A Landau-level droplet of seven spin-polarized fermions at L = 33 with Coulomb repulsion: bounds from smaller clusters

Seven spin-polarized fermions in the plane are restricted to one Landau level, with orbitals of angular momentum 0, 1, 2, … and total angular momentum L = 33, which leaves 65 states. A pair of relative angular momentum m (odd) has the energy V_m = (2m − 1)!!/(2m)!!, which is 1/r in the lowest level, scaled. Bound the least interaction energy E.

Bounds are rounded outwards (lower ones down, upper ones up), the certificate's constant down, and the first term of each S(x) up. Gaps come from the printed numbers.

The energy is Σ V_m n_m, where n_m ≥ 0 is the mean number of pairs with that m, so conditions on the n_m bound it from below. The m of the 21 pairs sum to 7/2 times the part of L that isn't in the centre of mass, so Σ m n_m ≤ 7·33/2 = 115.5, a mean m ≤ 11/2. The optimum, on the convex hull of V_m, is n₅ = 15.75 and n₇ = 5.25, with V₅ = 63/256 and V₇ = 429/2048, so E ≥ 15.75·(63/256) + 5.25·(429/2048) → 4.97.

The guiding-centre structure factor at wave number √x is a mean square. Averaged over directions, that says S(x) = 3.5 exp(x/2) + Σ n_m L_m(x) ≥ 0, with Laguerre's L_m. With the first term rounded up, that optimum has S(0.6) ≈ 4.73 + 15.75·(−0.534) + 5.25·(−0.504) ≈ −6.3. Imposing it at 19 points up to x = 5 gives 5.74, at n₁ ≈ 0.980, n₃ ≈ 12.94, n₉ ≈ 1.10 and n₁₁ ≈ 5.98 (rounded afterwards). The rounded certificate is V_m ≥ 0.4803 − 0.0296 m + 0.176 L_m(0.7) + 0.00701 L_m(1.5) for m = 1, 3, …, 33, so E ≥ 21·0.4803 − 0.0296·115.5 − 0.176·4.97 − 0.00701·7.41 ≥ 5.74.

Clusters give another bound. Let e_k(M) be the least energy of k particles with angular momentum M. Any k of the seven have the same energy per pair as the whole, and a mean internal M ≤ 33(k − 1)/6, so the lower convex hull of e_k over all M ≤ 33 bounds that energy. Only M near the mean are listed, but the hull also takes in the others, bounded by diagonalization or by the hull for k − 1.
k = 3, mean M ≤ 11: for M = 6 to 16, e₃ ≥ 1.0056, 1.0056, 0.9651, 0.8085, 0.8085, 0.7785, 0.6986, 0.6986, 0.6823, 0.6234, 0.6234. The hull rests on M = 9 and 12, so E ≥ (21/3)·[(1/3)·0.8085 + (2/3)·0.6986] ≥ 5.14.
k = 4, mean M ≤ 33/2: for M = 12 to 21, e₄ ≥ 1.9015, 1.8523, 1.6933, 1.6933, 1.6519, 1.6131, 1.4733, 1.4733, 1.4423, 1.4038. The hull rests on M = 14 and 18, so E ≥ (21/6)·[(3/8)·1.6933 + (5/8)·1.4733] ≥ 5.44.
k = 5, mean M ≤ 22: for M = 17 to 27, e₅ ≥ 3.1941, 3.0363, 3.0052, 2.8624, 2.8624, 2.7417, 2.7221, 2.6774, 2.5357, 2.5227, 2.4924. The hull rests on M = 20 and 25, so E ≥ (21/10)·[(3/5)·2.8624 + (2/5)·2.5357] ≥ 5.73.
k = 6, mean M ≤ 55/2: for M = 23 to 32, e₆ ≥ 4.6893, 4.576, 4.4249, 4.4093, 4.2807, 4.2807, 4.1642, 4.0251, 4.02, 3.9824. The hull rests on M = 25 and 30, so E ≥ (21/15)·[(1/2)·4.4249 + (1/2)·4.0251] ≥ 5.91.

From above, the best single configuration, in the orbitals 0, 3, 4, 5, 6, 7, 8, has n₁, n₃, …, n₁₅ ≈ 4.64, 5.21, 2.97, 2.45, 2.45, 1.87, 1.02, 0.39 and, from all its unrounded n_m, E ≤ 6.18. Diagonalization gives 3.93, 5.71, 3.51, 2.51, 2.11, 1.65, 0.99, 0.44 and E ≤ 6.05.
bound | largest matrix | E ≥ | gap/6.05 | time
pairs | 1 | 4.97 | 18% | –
pairs and S(x) | 1 | 5.74 | 5.1% | 9 ms
k = 3 | 21 | 5.14 | 15% | 20 ms
k = 4 | 64 | 5.44 | 10% | 10 ms
k = 5 | 291 | 5.73 | 5.3% | 0.1 s
k = 6 | 199 | 5.91 | 2.3% | 60 ms

For L = 30 to 35, the best of these methods, rerun at each L, put E in [6.19, 6.44], [6.10, 6.29], [6.00, 6.19], [5.91, 6.05], [5.82, 6.05], [5.72, 5.93].